CO¹³⁺ at a bond length of 0.3: bounding the mean distance from the nucleus of charge 8 from both sides by a moment bootstrap

An electron moves around two fixed nuclei on the z axis: A, of charge 8, at z = −0.15, and B, of charge 6, at z = 0.15. Its distances are a from A and b from B. E is the ground-state energy. In atomic units, without the constant Coulomb energy between A and B,
  H = −∇²/2 + V, with V = −8/a − 6/b.
Take it as known from a trial state that E ≤ −54.2725. The trial state's other means are not bounds, however. The task is to bound the mean distance from the nucleus of charge 8 in the exact state, without a basis set.

The configurations are |a − b| ≤ 0.3 ≤ a + b. Let c = (a² + b² − 0.09)/(2ab), the cosine of the angle between the directions to A and B. The lowest state is unique and has no nodes, so it is a function of a and b. With Δ = ∇²,
  |∇a|² = 1, |∇b|² = 1, ∇a·∇b = c, Δa = 2/a, Δb = 2/b.
The quantity to bound is the mean of O = a. In the trial state, which comes from a large variational calculation, this mean is about 0.202 (computed).

Let ψ be the lowest state, ⟨X⟩ the mean of X with weight |ψ|², and g = ∇ ln ψ. For any function f, ⟨f(H − E)⟩ = 0, which after integrating by parts reads
  ⟨f|g|²/2 + f(V − E) − Δf/4⟩ = 0.
For any vector field Y, integrating by parts gives
  ⟨Y·g + div Y/2⟩ = 0,
where div(h∇v) = ∇h·∇v + hΔv. Here Y and ∇f must stay bounded near the charges, have no jumps, and grow at most like a power, so that no boundary term is left. The bootstrap keeps a few of these identities, forgets that they come from a wave function, and allows any probability distribution of the configuration and of g that satisfies them. The bound is the most extreme mean of any allowed distribution. An identity that this distribution already satisfies can't improve it alone. One that it violates may not either, if other distributions tie with it. To prove a bound, add the identities with multipliers, so that f and Y become sums. Completing the square in g gives
  ⟨f(V − E) − Δf/4 + div Y/2 − |Y|²/(2f)⟩ ≤ 0, provided that f ≥ 0.
As f ≥ 0, this stays true with E raised to −54.2725. Call the function in these brackets U. Then if O + U ≥ C everywhere, ⟨O⟩ ≥ C, and if O − U ≤ C everywhere, ⟨O⟩ ≤ C. “Proved” means that this was verified rigorously for all configurations by Bernstein subdivision. Proved bounds are rounded outwards. Limits are for ε → 0⁺, and a vanishing probability can still add to a mean that is large there. The distributions are rounded, so they meet even the kept identities only to within about 3% of their terms.

Each round scans a list of 26 simple identities (27 for the upper bound) for single additions, taking each f with its matching Y. It also looks for groups, by adding all the identities up to some degree and, if they gain, dropping the least useful in turn. It sets aside additions that gain too little, are numerically doubtful, or would bring more than 6 new identities or 14 in all. Of the rest it keeps the one with the largest estimate of ln(old gap/new gap)/(n + 1), even if another has a better bound. Here n is the number of identities added, and the gap is to the trial state's mean of O. Any other additions shown are picked afterwards, and only if their bounds are worse and don't nearly tie. The tests on the distributions also come afterwards, and play no part in the choice.

First the lower bound. Start with (1), (2) and (3):
  (1) f = 1: ⟨|g|²⟩/2 − 8⟨1/a⟩ − 6⟨1/b⟩ − E = 0.
  (2) Y = ∇a: ⟨∇a·g⟩ + ⟨1/a⟩ = 0.
  (3) Y = ∇b: ⟨∇b·g⟩ + ⟨1/b⟩ = 0.
With f = 0.00016 and Y = 0.003∇a + 0.001∇b, ⟨O⟩ ≥ 0.041 is proved.

Round 1. Some of the candidate identities:
  (4) f = a: ⟨a|g|²⟩/2 − ⟨1/a⟩/2 − 8 − 6⟨a/b⟩ − E⟨a⟩ = 0.
  (5) Y = a∇a: ⟨a∇a·g⟩ + 3/2 = 0.
  (6) Y = a∇b: ⟨a∇b·g⟩ + ⟨a/b⟩ + ⟨c⟩/2 = 0.
  (7) f = b: ⟨b|g|²⟩/2 − ⟨1/b⟩/2 − 6 − 8⟨b/a⟩ − E⟨b⟩ = 0.
  (8) Y = b∇a: ⟨b∇a·g⟩ + ⟨b/a⟩ + ⟨c⟩/2 = 0.
  (9) f = ab: ⟨ab|g|²⟩/2 − ⟨a/b⟩/2 − ⟨b/a⟩/2 − 6⟨a⟩ − 8⟨b⟩ − ⟨c⟩/2 − E⟨ab⟩ = 0.
  (10) Y = ab∇a: ⟨ab∇a·g⟩ + 3⟨b⟩/2 + ⟨ac⟩/2 = 0.
  (11) Y = ab∇b: ⟨ab∇b·g⟩ + 3⟨a⟩/2 + ⟨bc⟩/2 = 0.
  (12) Y = b∇b: ⟨b∇b·g⟩ + 3/2 = 0.
Adding identities to those kept so far would give (computed):
  (4), (5) and (6): ⟨O⟩ ≥ 0.099
  (4), (7) and (8): ⟨O⟩ ≥ 0.157
  (9), (10) and (11): ⟨O⟩ ≥ 0.076
  (7), (8) and (12): ⟨O⟩ ≥ 0.128
Keep (4), (7) and (8). Leaving one of them out would give, for example (computed):
  (4) and (7) alone: ⟨O⟩ ≥ 0.072
  (7) and (8) alone: ⟨O⟩ ≥ 0.127
With f = 0.00362 − 0.0065a + 0.024b and Y = (0.008 + 0.26b)∇a + 0.025∇b, ⟨O⟩ ≥ 0.155 is proved.
The allowed distribution with the smallest ⟨O⟩ is about this one (computed), which no wave function has:
  probability 0.47 at a = 0.1, b = 0.4 (on the axis, on the side of A), with g = −8.91∇a − 2∇b
  probability 0.33 at a = 0.102, b = 0.198 (between A and B, on the side of A), with g = −7.72∇a − 3.24∇b
  probability 0.12 at a = 0.39, b = 0.09 (on the axis, on the side of B), with g = −9.68∇a − 7.7∇b
  probability 0.08 at a = 0.25, b = 0.05 (between A and B, on the side of B), with g = −6.57∇a − 7.82∇b
  probability 0.0086ε at a = 1/ε + 0.3, b = 1/ε (far away, on the axis, on the side of B), with g = −14.9∇a

Round 2. Some of the candidate identities, tested on this distribution with E = −54.2725:
  (13) f = a²: ⟨a²|g|²⟩/2 − 3/2 − 6⟨a²/b⟩ − 8⟨a⟩ − E⟨a²⟩ = 0.
    Here the left side tends to +∞.
  (14) Y = a²∇a: ⟨a²∇a·g⟩ + 2⟨a⟩ = 0.
    Here the left side tends to −∞.
  (6) as above.
    Here the left side is −1.33 + 1.21 + 0.09 ≈ −0.03.
  (15) Y = a²∇b: ⟨a²∇b·g⟩ + ⟨a²/b⟩ + ⟨ac⟩ = 0.
    Here the left side tends to −∞.
  (5) as above.
    Here the left side is −1.58 + 1.50 ≈ −0.08.
Adding identities to those kept so far would give (computed):
  (6): no gain (meaning under about 1% of what is left to gain)
  (13), (14) and (15): ⟨O⟩ ≥ 0.171
  (5): ⟨O⟩ ≥ 0.158
Keep (13), (14) and (15). Leaving one of them out would give, for example (computed):
  (13) and (14) alone: ⟨O⟩ ≥ 0.167
  (13) and (15) alone: ⟨O⟩ ≥ 0.164
With f = 0.0073 − 0.0143a + 0.0207b + 0.006a² and Y = (0.041 + 0.2b − 0.2a²)∇a + (0.024 + 0.15a²)∇b, ⟨O⟩ ≥ 0.17 is proved.
The allowed distribution with the smallest ⟨O⟩ is about this one (computed), which no wave function has:
  probability 0.479 at a = 0.14, b = 0.44 (on the axis, on the side of A), with g = −8.61∇a − 1.9∇b
  probability 0.41 at a = 0.172, b = 0.132 (on the side of B), with g = −7.93∇a − 3.67∇b
  probability 0.087 at a = 0.389, b = 0.123 (on the side of B), with g = −6.81∇a − 9∇b
  probability 0.024 at a = 0.01, b = 0.31 (on the axis, on the side of A), with g = −7.59∇a − 1.8∇b

Round 3. Some of the candidate identities, tested on this distribution with E = −54.2725:
  (12) as above.
    Here the left side is −2.23 + 1.50 ≈ −0.73.
  (5) as above.
    Here the left side is −1.50 + 1.50 ≈ 0.00.
  (6) as above.
    Here the left side is −0.925 + 0.963 + 0.092 ≈ 0.130.
  (9) as above.
    Here the left side is 2.20 − 0.48 − 1.30 − 1.03 − 2.26 − 0.09 + 2.34 ≈ −0.62.
  (10) as above.
    Here the left side is −0.411 + 0.425 + 0.014 ≈ 0.028.
  (11) as above.
    Here the left side is −0.335 + 0.257 + 0.088 ≈ 0.010.
Adding identities to those kept so far would give (computed):
  (9), (10) and (11): ⟨O⟩ ≥ 0.174
  (11): no gain
  (5): no gain
  (5), (6) and (12): ⟨O⟩ ≥ 0.188
Keep (5), (6) and (12). Leaving one of them out would give, for example (computed):
  (5) and (12) alone: ⟨O⟩ ≥ 0.184
  (6) and (12) alone: ⟨O⟩ ≥ 0.179
With f = 0.01876 − 0.0488a + 0.016b + 0.02a² and Y = (0.1074 − 0.3a + 0.19b + 0.06a²)∇a + (0.0407 + 0.06a − 0.04b − 0.1a²)∇b, ⟨O⟩ ≥ 0.1873 is proved.
The allowed distribution with the smallest ⟨O⟩ is about this one (computed), which no wave function has:
  probability 0.4 at a = 0.233, b = 0.37 (on the side of A), with g = −7.71∇a − 2.39∇b
  probability 0.38 at a = 0.073, b = 0.3 (on the side of A), with g = −7.1∇a − 1.6∇b
  probability 0.12 at a = 0.235, b = 0.065 (between A and B, on the side of B), with g = −5.57∇a − 4.95∇b
  probability 0.1 at a = 0.38, b = 0.17 (on the side of B), with g = −5.9∇a − 7.26∇b

Round 4. Some of the candidate identities, tested on this distribution with E = −54.2725:
  (16) f = b²: ⟨b²|g|²⟩/2 − 3/2 − 8⟨b²/a⟩ − 6⟨b⟩ − E⟨b²⟩ = 0.
    Here the left side is 3.54 − 1.50 − 5.71 − 1.72 + 5.01 ≈ −0.38.
  (17) Y = b²∇b: ⟨b²∇b·g⟩ + 2⟨b⟩ = 0.
    Here the left side is −0.495 + 0.574 ≈ 0.079.
  (11) as above.
    Here the left side is −0.329 + 0.281 + 0.052 ≈ 0.004.
Adding identities to those kept so far would give (computed):
  (16) and (17): ⟨O⟩ ≥ 0.1913
  (11): no gain
Keep (16) and (17). Leaving one of them out would give, for example (computed):
  (16) alone: ⟨O⟩ ≥ 0.1885
  (17) alone: ⟨O⟩ ≥ 0.1890
With f = 0.02286 − 0.0474a + 0.0034b + 0.015a² + 0.02b² and Y = (0.1223 − 0.3a + 0.2b + 0.04a²)∇a + (0.0562 + 0.06a − 0.13b − 0.09a² + 0.16b²)∇b, ⟨O⟩ ≥ 0.1909 is proved.

Now the upper bound. Start with (1), (2) and (3).
No bound is found with these alone, so the search first adds (4) and (6).
With f = 0.0001 + 0.0288a and Y = 0.022∇a + (0.18a − 0.0013)∇b, ⟨O⟩ ≤ 0.265 is proved.

Round 1. Adding identities to those kept so far would give (computed):
  (8) and (12): ⟨O⟩ ≤ 0.239
  (12): ⟨O⟩ ≤ 0.255
  (8): ⟨O⟩ ≤ 0.258
Keep (8) and (12). With f = 0.0007 + 0.029a and Y = (0.014 + 0.055b)∇a + (0.011 + 0.16a − 0.04b)∇b, ⟨O⟩ ≤ 0.241 is proved.
The allowed distribution with the largest ⟨O⟩ is about this one (computed), which no wave function has:
  probability 0.461 at a = 0.078, b = 0.275 (on the side of A), with g = −9.83∇a − 4.21∇b
  probability 0.3 at a = 0.428, b = 0.128 (on the axis, on the side of B), with g = −1.6∇a − 5.67∇b
  probability 0.16 at a = 0.34, b = 0.64 (on the axis, on the side of A), with g = −4.66∇a − 3.77∇b
  probability 0.079 at a = 0.24, b = 0.1 (on the side of B), with g = −2.55∇a − 5.93∇b

Round 2. Some of the candidate identities, tested on this distribution with E = −54.2725:
  (7) as above.
    Here the left side is 11.0 − 2.5 − 6.0 − 16.4 + 15.0 ≈ 1.1.
  (13) as above.
    Here the left side is 2.31 − 1.50 − 3.08 − 1.90 + 4.39 ≈ 0.22.
  (15) as above.
    Here the left side is −0.583 + 0.514 + 0.167 ≈ 0.098.
  (16) as above.
    Here the left side is 4.18 − 1.50 − 5.24 − 1.65 + 5.76 ≈ 1.55.
  (18) Y = b²∇a: ⟨b²∇a·g⟩ + ⟨b²/a⟩ + ⟨bc⟩ = 0.
    Here the left side is −0.902 + 0.654 + 0.113 ≈ −0.135.
  (17) as above.
    Here the left side is −0.672 + 0.551 ≈ −0.121.
  (14) as above.
    Here the left side is −0.580 + 0.475 ≈ −0.105.
  (9) as above.
    Here the left side is 2.18 − 0.70 − 1.02 − 1.43 − 2.20 − 0.17 + 3.42 ≈ 0.08.
  (10) as above.
    Here the left side is −0.502 + 0.413 + 0.084 ≈ −0.005.
  (11) as above.
    Here the left side is −0.445 + 0.357 + 0.056 ≈ −0.032.
Adding identities to those kept so far would give (computed):
  (7): no gain
  (16), (17) and (18): ⟨O⟩ ≤ 0.237
  (9), (10) and (11): ⟨O⟩ ≤ 0.237
  (13), (14) and (15): ⟨O⟩ ≤ 0.217
Keep (13), (14) and (15). Leaving one of them out would give, for example (computed):
  (13) and (15) alone: ⟨O⟩ ≤ 0.220
  (13) and (14) alone: no gain
With f = 0.00558 + 0.0094a + 0.063a² and Y = (0.0434 + 0.02b + 0.1a²)∇a + (0.0158 + 0.067a − 0.033b + 0.54a²)∇b, ⟨O⟩ ≤ 0.2178 is proved.
The allowed distribution with the largest ⟨O⟩ is about this one (computed), which no wave function has:
  probability 0.483 at a = 0.117, b = 0.275 (on the side of A), with g = −6.67∇a − 2.91∇b
  probability 0.36 at a = 0.269, b = 0.268 (on the side of B), with g = −4.42∇a − 5.06∇b
  probability 0.1 at a = 0.325, b = 0.052 (on the side of B), with g = −3.6∇a − 6.08∇b
  probability 0.057 at a = 0.53, b = 0.83 (on the axis, on the side of A), with g = −3.12∇a − 6.21∇b
  probability 0.81ε at a = ε, b = 0.3 + ε (at A), with g = −8.85∇a − 1.1∇b

Round 3. Some of the candidate identities, tested on this distribution with E = −54.2725:
  (16) as above.
    Here the left side is 3.48 − 1.50 − 4.45 − 1.69 + 5.53 ≈ 1.37.
  (18) as above.
    Here the left side is −0.774 + 0.556 + 0.085 ≈ −0.133.
  (17) as above.
    Here the left side is −0.646 + 0.564 ≈ −0.082.
  (9) as above.
    Here the left side is 2.37 − 0.61 − 0.92 − 1.30 − 2.25 − 0.12 + 3.70 ≈ 0.87.
  (10) as above.
    Here the left side is −0.513 + 0.423 + 0.042 ≈ −0.048.
  (11) as above.
    Here the left side is −0.466 + 0.324 + 0.042 ≈ −0.100.
Adding identities to those kept so far would give (computed):
  (16), (17) and (18): ⟨O⟩ ≤ 0.2149
  (9), (10) and (11): ⟨O⟩ ≤ 0.2099
  (17): ⟨O⟩ ≤ 0.2166
  (11): ⟨O⟩ ≤ 0.2154
Keep (9), (10) and (11). Leaving one of them out would give, for example (computed):
  (9) and (11) alone: ⟨O⟩ ≤ 0.2129
  (9) and (10) alone: ⟨O⟩ ≤ 0.2155
With f = 0.00798 + 0.0284a + 0.054a² − 0.029ab and Y = (0.0739 + 0.04a² + 0.2ab)∇a + (0.0113 + 0.23a + 0.5a² − 0.5ab)∇b, ⟨O⟩ ≤ 0.2103 is proved.
One more round was tried, but did not end in a better proved bound.

Together, 0.1909 ≤ ⟨O⟩ ≤ 0.2103.